Ground-state phase diagram of the Ising model on the star lattice

The infinite star lattice has sites (0,−5), (−5,0), (5,0), (3,1), (1,3), (0,5), repeated with periods (4,4) and (−4,8), with metric R² = x² + xy + y². Each site has a spin σ = ±1, and H = Σ J σᵢσⱼ − Σ h σᵢ, counting each pair once, with couplings labelled by symmetry class.

class | R² | example | pairs per site
1 | 3 | (5,0) to (3,1) | 1
2 | 4 | (3,1) to (1,3) | 1/2
4 | 25 | (5,0) to (0,5) | 1

Bound the ground-state energy per site, E₀, for all real J₁, J₂, J₄ and h.

With spatial averages M = ⟨σ⟩ and C = ⟨σᵢσⱼ⟩, the energy per site is E = −hM + J₁C₁ + (1/2)J₂C₂ + J₄C₄. An inequality that holds in every state of a small cluster can be averaged over all the cluster's symmetry images. That makes it a linear constraint on these moments in any configuration, periodic or not. Below, a, b, c, … are the values on a cluster's sites, in order, and brackets give the classes of their pairs. A star marks the image under reversal of all spins.

On the pair a (5,0), b (0,5) [in class 4], L₁ = ⟨(1−a)(1−b)⟩ = 1 − 2M + C₄ ≥ 0.
On (3,1), (1,3) [in class 2], L₂ = ⟨(1−a)(1−b)⟩ = 1 − 2M + C₂ ≥ 0.
On (5,0), (3,1) [in class 1], L₃ = ⟨(1−a)(1−b)⟩ = 1 − 2M + C₁ ≥ 0.
On the equilateral triangle a (4,−1), b (5,0), c (3,1) [all pairs in class 1], ⟨(a+b+c)²⟩ = 3 + 6C₁ ≥ 1, as the sum is odd, so L₄ = 1 + 3C₁ ≥ 0.
On a (5,0), b (3,1), c (1,3), d (0,5) [ab, cd in class 1; bc in 2; da in 4], one of a = b, b = c, c = d, d ≠ a must fail. Their failure rates obey 2(1 − C₁)/2 + (1 − C₂)/2 + (1 + C₄)/2 ≥ 1, or L₅ = 2 − 2C₁ − C₂ + C₄ ≥ 0.
On a (1,3), b (0,5), c (5,0), d (3,1) [ab, cd in 1; da in 2; bc in 4], one of a = b, b = c, c = d, d ≠ a must fail. Their failure rates obey 2(1 − C₁)/2 + (1 − C₄)/2 + (1 + C₂)/2 ≥ 1, or L₆ = 2 − 2C₁ + C₂ − C₄ ≥ 0.
On a (4,−1), b (5,0), c (3,1), d (1,3), e (0,5), add these lines, whose means follow the arrows:
  −(a + b + c + d) → −4M
  2bc + ab + ac + de → 5C₁
  cd → C₂
  −2be → −2C₄
  ad − ce → 0, in a further class 3, with R² = 13
Over 2⁵ states the least sum is −4, so L₇ = 4 − 4M + 5C₁ + C₂ − 2C₄ ≥ 0.
On a (3,1), b (1,3), c (−4,3), d (−4,1), e (1,−4), f (3,−4) [ab, cd, ef in 2; bc, de, fa in 4], one of a = b, b ≠ c, c = d, d ≠ e, e = f, f ≠ a must fail. Their failure rates obey 3(1 − C₂)/2 + 3(1 + C₄)/2 ≥ 1, or L₈ = 4 − 3C₂ + 3C₄ ≥ 0.
On a (3,1), b (3,−4), c (1,−4), d (−4,1), e (−4,3), f (1,3) [bc, de, fa in 2; ab, cd, ef in 4], one of a = b, b ≠ c, c = d, d ≠ e, e = f, f ≠ a must fail. Their failure rates obey 3(1 − C₄)/2 + 3(1 + C₂)/2 ≥ 1, or L₉ = 4 + 3C₂ − 3C₄ ≥ 0.
On a (1,−4), b (−1,−3), c (−3,−1), d (4,−1), e (−5,0), f (−4,1), g (3,1), k (−4,3), l (1,3), m (−3,4), o (−1,4), p (−5,5), r (0,5), add:
  −(b + f + g + k + m + o) − 2p → −8M
  cf + ef + kp + lo + mp + or → 6C₁
  2(bc + gl) + fk + mo → 6C₂
  −(af + do) − 2(ep + pr) − 3(cm + kl) → −12C₄
  be + gr − (fm + ko) → 0, in class 3
  ag + bd − (bm + gk) → 0, in a further class 7, with R² = 39
Over 2¹³ states the least sum is −16, so L₁₀ = 8 − 4M + 3C₁ + 3C₂ − 6C₄ ≥ 0.
On a (5,−5), b (−1,−3), c (4,−3), d (−3,−1), e (4,−1), f (9,−1), g (5,0), k (7,0), l (−3,4), m (−1,4), o (−5,5), p (0,5), r (7,5), s (0,7), t (5,7), u (−1,9), add:
  −(c + k + l + s) → −4M
  −(ac + eg + fk + lo + mp + su) → −6C₁
  bd + ce + gk + lm + ps + rt → 6C₂
  −(ag + bc + dl + ef + em + gp + kr + mu + op + st) → −10C₄
Over 2¹⁶ states the least sum is −14, so L₁₁ = 7 − 2M − 3C₁ + 3C₂ − 5C₄ ≥ 0.

These and their starred images, with the obvious 1 − C₂ ≥ 0 and 1 − C₄ ≥ 0, enclose a polytope with 30 vertices, listed here up to reversal. As E is linear, its least value at a vertex bounds E₀ from below.

vertex | k with Lₖ = 0 | M | C₁ | C₂ | C₄ | E
I | 1, 2, 3, 5, 6, 11 | 1 | 1 | 1 | 1 | (2J₁ + J₂ + 2J₄ − 2h)/2
II | 1, 3, 4, 8 | 1/3 | −1/3 | 1 | −1/3 | (3J₂ − 2J₁ − 2J₄ − 2h)/6
III | 2, 3, 4, 7 | 1/3 | −1/3 | −1/3 | 1/3 | (2J₄ − 2J₁ − J₂ − 2h)/6
IV | 1, 1*, 2, 2*, 5, 6 | 0 | 1 | −1 | −1 | (2J₁ − J₂ − 2J₄)/2
V | 2, 2*, 4, 9 | 0 | −1/3 | −1 | 1/3 | (2J₄ − 2J₁ − 3J₂)/6
VI | 1, 5, 8 | 1/3 | 1/3 | 1 | −1/3 | (2J₁ + 3J₂ − 2J₄ − 2h)/6
VII | 1, 2, 3, 4 | 1/3 | −1/3 | −1/3 | −1/3 | (−2J₁ − J₂ − 2J₄ − 2h)/6
VIII | 2, 2*, 6, 9 | 0 | 1/3 | −1 | 1/3 | (2J₁ − 3J₂ + 2J₄)/6
IX | 1, 1*, 4, 8 | 0 | −1/3 | 1/3 | −1 | (J₂ − 2J₁ − 6J₄)/6
X | 4, 7, 7*, 9, 10, 10* | 0 | −1/3 | −1/3 | 1 | (6J₄ − 2J₁ − J₂)/6
XI | 2, 9, 10, 11 | 1/3 | 1/9 | −1/3 | 1 | (2J₁ − 3J₂ + 18J₄ − 6h)/18
XII | 3, 4, 7 | 1/3 | −1/3 | 1 | 1 | (3J₂ + 6J₄ − 2J₁ − 2h)/6
XIII | 2, 6, 9, 11 | 2/9 | 1/3 | −5/9 | 7/9 | (6J₁ − 5J₂ + 14J₄ − 4h)/18
XIV | 2, 4, 7, 9 | 1/9 | −1/3 | −7/9 | 5/9 | (10J₄ − 6J₁ − 7J₂ − 2h)/18
XV | 1, 1*, 2, 2*, 4 | 0 | −1/3 | −1 | −1 | (−2J₁ − 3J₂ − 6J₄)/6
XVI | 2, 3, 7, 10 | 1/2 | 0 | 0 | 1 | (2J₄ − h)/2
XVII | 1, 1*, 5, 8 | 0 | 1/3 | 1/3 | −1 | (2J₁ + J₂ − 6J₄)/6
XVIII | 6, 9, 11, 11* | 0 | 1/3 | −1/3 | 1 | (2J₁ − J₂ + 6J₄)/6
XIX | 2, 7, 9, 10 | 1/4 | −1/6 | −1/2 | 5/6 | (10J₄ − 2J₁ − 3J₂ − 3h)/12

Periodic structures realize these:
I: σ = +1 everywhere.
II: σ = −1 only where y ≡ 0 mod 2 (6-site cell).
III: σ = −1 only where y ≡ 1 mod 4 (6-site cell).
IV: σ = −1 only where x − y ≡ 1 mod 3 (6-site cell).
V: σ = −1 only where x + 2y ≡ 1, 2 mod 6 (6-site cell).
VI: σ = −1 only where x − y ≡ 1, 3 mod 8 (12-site cell).
VII: σ = −1 only where 5x + y ≡ 1, 4, 8, 17 mod 24 (12-site cell).
VIII: σ = −1 only where x − y ≡ 1, 6, 7 mod 8 (12-site cell).
IX: σ = −1 only where x − y ≡ 1, 2, 3 mod 8 (12-site cell).
X: σ = −1 only where x + y ≡ 0, 3, 5 mod 8 (12-site cell).
XI: σ = −1 only where x − y ≡ 1, 11, 14, 16 mod 18 (18-site cell).
XII: σ = −1 only where x ≡ 0, 5, 7 mod 12 (18-site cell).
XIII: σ = −1 only where x − y ≡ 1, 4, 11, 14, 16 mod 18 (18-site cell).
XIV: σ = −1 only where 8x + y ≡ 1, 4, 5, 17, 28, 31, 32, 35 mod 36 (18-site cell).
XV: σ = −1 only at (3,−4), (−1,−3), (4,−1), (5,0), (−4,1), (1,3), (−3,4), (7,5), (0,7), with periods (12,0), (0,12) (18-site cell).
XVI: σ = −1 only at (−1,−3), (4,−3), (7,0), (−4,3), (1,3), (1,8), with periods (8,8), (−8,16) (24-site cell).
XVII: σ = −1 only where x − y ≡ 2, 5, 17, 19, 31, 34, 38, 46 mod 48 (24-site cell).
XVIII: σ = −1 only where x − y ≡ 2, 5, 7, 10, 17, 22, 38, 43 mod 48 (24-site cell).
XIX: σ = −1 only at (−1,−8), (0,−5), (5,−5), (−1,−3), (4,−3), (−8,−1), (9,−1), (−5,0), (5,0), (15,1), (−4,3), (1,3), (9,4), (−5,5), (0,5), (1,8), (4,9), (7,12), with periods (−8,16), (20,8) (48-site cell).

As all 30 are realized, the bound is always exact. A realized vertex is a ground state wherever no adjacent vertex (in brackets) is lower, for example:
XVII: J₁ ≥ J₂ (IV), J₂ + 2J₄ ≥ h (VI), J₂ + 2J₄ + h ≥ 0 (VI*), J₁ ≤ 0 (IX).
XVIII: 2J₁ + 2J₂ ≥ 3h (I), 2J₁ + 2J₂ + 3h ≥ 0 (I*), 2J₁ + 3h ≤ 0 (XI), 3h ≥ 2J₁ (XI*), J₂ + 2J₄ + 2h ≤ 0 (XIII), 2h ≥ J₂ + 2J₄ (XIII*).
XIX: J₂ + 2J₄ + 3h ≥ 2J₁ (X), 10J₁ + 3J₂ + 6J₄ ≥ 3h (XI), 5h ≥ 6J₁ + 5J₂ + 10J₄ (XIV), 2J₁ + 3J₂ + 2J₄ ≥ 3h (XVI).

The last table starts from the box in which each moment has its own range, and admits the Lₖ by cluster size. It counts the region's vertices and those that a structure realizes. The searches whose results were kept took 0.8 s.

inequalities | vertices | realized | relative volume
none | 16 | 2 | 6.27
up to 2 sites | 9 | 3 | 1.57
up to 3 sites | 16 | 10 | 1.29
up to 4 sites | 16 | 10 | 1.03
up to 5 sites | 20 | 15 | 1.02
up to 6 sites | 27 | 23 | 1.0008
up to 13 sites | 29 | 27 | 1.0007
up to 16 sites | 30 | 30 | 1.000